Four estimates tested against bounds for the Ising model in a tilted field on an octahedron

The bonds ⟨ij⟩ are 1–2, 1–3, 1–4, 1–5, 2–3, 2–4, 2–6, 3–5, 3–6, 4–5, 4–6, 5–6. With Pauli matrices, H = Σ J ZᵢZⱼ − Σ h Xᵢ − Σ b Zᵢ. On which side of the lowest eigenvalue E₀ do the usual estimates from three moments of a state φ fall?
  (a) J = 1; h = 3; b = 2; φ is built from a configuration of lowest energy
  (b) J = 1; h = 1; b = 1; φ is spread over all configurations

Bounds are rounded outwards (lower ones down, upper ones up), while estimates and Ritz values are rounded to the nearest. Percentages come from the rounded numbers as printed.

(a) No off-diagonal element is positive, so by Perron–Frobenius some ground state is nonnegative and has every symmetry. Up to the site permutations (1 2 3 6 5 4), (1 6) and (1 2 6 5), the amplitudes (with their weights) are ψ₁ on ↑↑↑↑↑↑ (1), ψ₂ on ↓↑↑↑↑↑ (6), ψ₃ on ↓↓↑↑↑↑ (12), ψ₄ on ↓↑↑↑↑↓ (3), ψ₅ on ↓↓↓↑↑↑ (8), ψ₆ on ↓↓↑↑↓↑ (12), ψ₇ on ↓↓↓↓↑↑ (12), ψ₈ on ↓↓↑↑↓↓ (3), ψ₉ on ↓↓↓↓↓↑ (6), ψ₁₀ on ↓↓↓↓↓↓ (1). The weight w counts the configurations that share an amplitude. H is symmetric for the squared norm Σ wψ², and ⟨H⟩ = Σ wψ(Hψ)/Σ wψ². On the amplitudes, H acts as
  (Hψ)₁ = −18ψ₂
  (Hψ)₂ = −3ψ₁ − 4ψ₂ − 12ψ₃ − 3ψ₄
  (Hψ)₃ = −6ψ₂ − 4ψ₃ − 6ψ₅ − 6ψ₆
  (Hψ)₄ = −6ψ₂ − 8ψ₄ − 12ψ₆
  (Hψ)₅ = −9ψ₃ − 9ψ₇
  (Hψ)₆ = −6ψ₃ − 3ψ₄ − 4ψ₆ − 6ψ₇ − 3ψ₈
  (Hψ)₇ = −6ψ₅ − 6ψ₆ + 4ψ₇ − 6ψ₉
  (Hψ)₈ = −12ψ₆ − 6ψ₉
  (Hψ)₉ = −12ψ₇ − 3ψ₈ + 12ψ₉ − 3ψ₁₀
  (Hψ)₁₀ = −18ψ₉ + 24ψ₁₀

φ = (0, 0, 0, 1, 0, 0, 0, 0, 0, 0) has Hφ = (0, −3, 0, −8, 0, −3, 0, 0, 0, 0) and H²φ = (54, 36, 36, 118, 0, 36, 18, 36, 0, 0). Its means of H, H² and H³ are −24/3, 354/3, −4776/3, so its energy is η = −8, with variance σ² = 54 and third central moment κ = 216. In the span of φ and Hφ, the Ritz values are η + y ± √(y² + σ²) with y = κ/(2σ²), here −6 ± √(4 + 54) ≈ −13.616, 1.616, and φ's squared overlap with the lower state is p = [1 + y/√(y² + σ²)]/2 ≈ 0.631.

For any positive ψ, the lowest level is a weighted average of the entry-by-entry ratios Hψ/ψ, as the overlap of ψ with that nonnegative ground state shows. So the least ratio is a lower bound (Barta), while ⟨H⟩ is an upper bound. ψ = (44, 49, 41, 60, 26, 37, 18, 25, 10, 5) gives Hψ = (−882, −1000, −836, −1218, −531, −757, −366, −504, −186, −60), with ratios of about −20.05, −20.41, −20.39, −20.3, −20.42, −20.46, −20.33, −20.16, −18.6, −12. The least gives E₀ ≥ −757/37 ≥ −20.4595, and ⟨H⟩ = (−38808 − 294000 − 411312 − 219240 − 110448 − 336108 − 79056 − 37800 − 11160 − 300)/(1936 + 14406 + 20172 + 10800 + 5408 + 16428 + 3888 + 1875 + 600 + 25) ≤ −20.3636.

Hence −20.4595 ≤ E₀ ≤ −20.3636, a gap of 0.78% of the trial energy's depth below the best unsymmetrized configuration (at −8). Numerically (uncertified) E₀ ≈ −20.3658, so the lower bound has 98% of the slack.

Set against that enclosure, the estimates from φ (with the Ritz values and p unrounded) are
  Weinstein, η − σ: −15.348, above E₀
  Temple, η − σ²/(β − η) with the upper Ritz value for β: −13.616, above E₀
  Davidson, which multiplies the lower Ritz value's gain on η by 2 − p: −15.686, above E₀
  connected moments, η − σ⁴/κ: −21.500, below E₀
Temple's formula has returned the lower Ritz value, an upper bound: it needs a β that is at most the second level. Weinstein's interval η ± σ always holds some level, but here not the lowest.

(b) Now
  (Hψ)₁ = 6ψ₁ − 6ψ₂
  (Hψ)₂ = −ψ₁ − 4ψ₃ − ψ₄
  (Hψ)₃ = −2ψ₂ − 2ψ₃ − 2ψ₅ − 2ψ₆
  (Hψ)₄ = −2ψ₂ − 6ψ₄ − 4ψ₆
  (Hψ)₅ = −3ψ₃ − 3ψ₇
  (Hψ)₆ = −2ψ₃ − ψ₄ − 4ψ₆ − 2ψ₇ − ψ₈
  (Hψ)₇ = −2ψ₅ − 2ψ₆ + 2ψ₇ − 2ψ₉
  (Hψ)₈ = −4ψ₆ − 2ψ₈ − 2ψ₉
  (Hψ)₉ = −4ψ₇ − ψ₈ + 8ψ₉ − ψ₁₀
  (Hψ)₁₀ = −6ψ₉ + 18ψ₁₀

φ = (1, 1, 1, 1, 1, 1, 1, 1, 1, 1) has Hφ = (0, −6, −8, −12, −6, −10, −4, −8, 2, 12) and H²φ = (36, 44, 60, 124, 36, 84, 20, 52, 28, 204). Its means of H, H² and H³ are −384/64, 3456/64, −23040/64, so η = −6, with σ² = 18 and κ = 180. The Ritz values are −1 ± √(25 + 18) ≈ −7.557, 5.557, and p ≈ 0.881.

ψ = (7, 16, 17, 60, 9, 29, 8, 20, 4, 1) gives Hψ = (−54, −135, −142, −508, −75, −246, −68, −164, −21, −6), with ratios of about −7.71, −8.44, −8.35, −8.47, −8.33, −8.48, −8.5, −8.2, −5.25, −6. The least gives E₀ ≥ −17/2 = −8.5, and ⟨H⟩ = (−378 − 12960 − 28968 − 91440 − 5400 − 85608 − 6528 − 9840 − 504 − 6)/(49 + 1536 + 3468 + 10800 + 648 + 10092 + 768 + 1200 + 96 + 1) ≤ −8.4315.

Hence −8.5 ≤ E₀ ≤ −8.4315, a gap of 2.8% of the trial energy's depth below the best unsymmetrized configuration (at −6). Numerically E₀ ≈ −8.4349, so the lower bound has 95% of the slack.

Set against that enclosure, the estimates from φ (with the Ritz values and p unrounded) are
  Weinstein: −10.243, below E₀
  Temple: −7.557, above E₀
  Davidson: −7.742, above E₀
  connected moments: −7.800, above E₀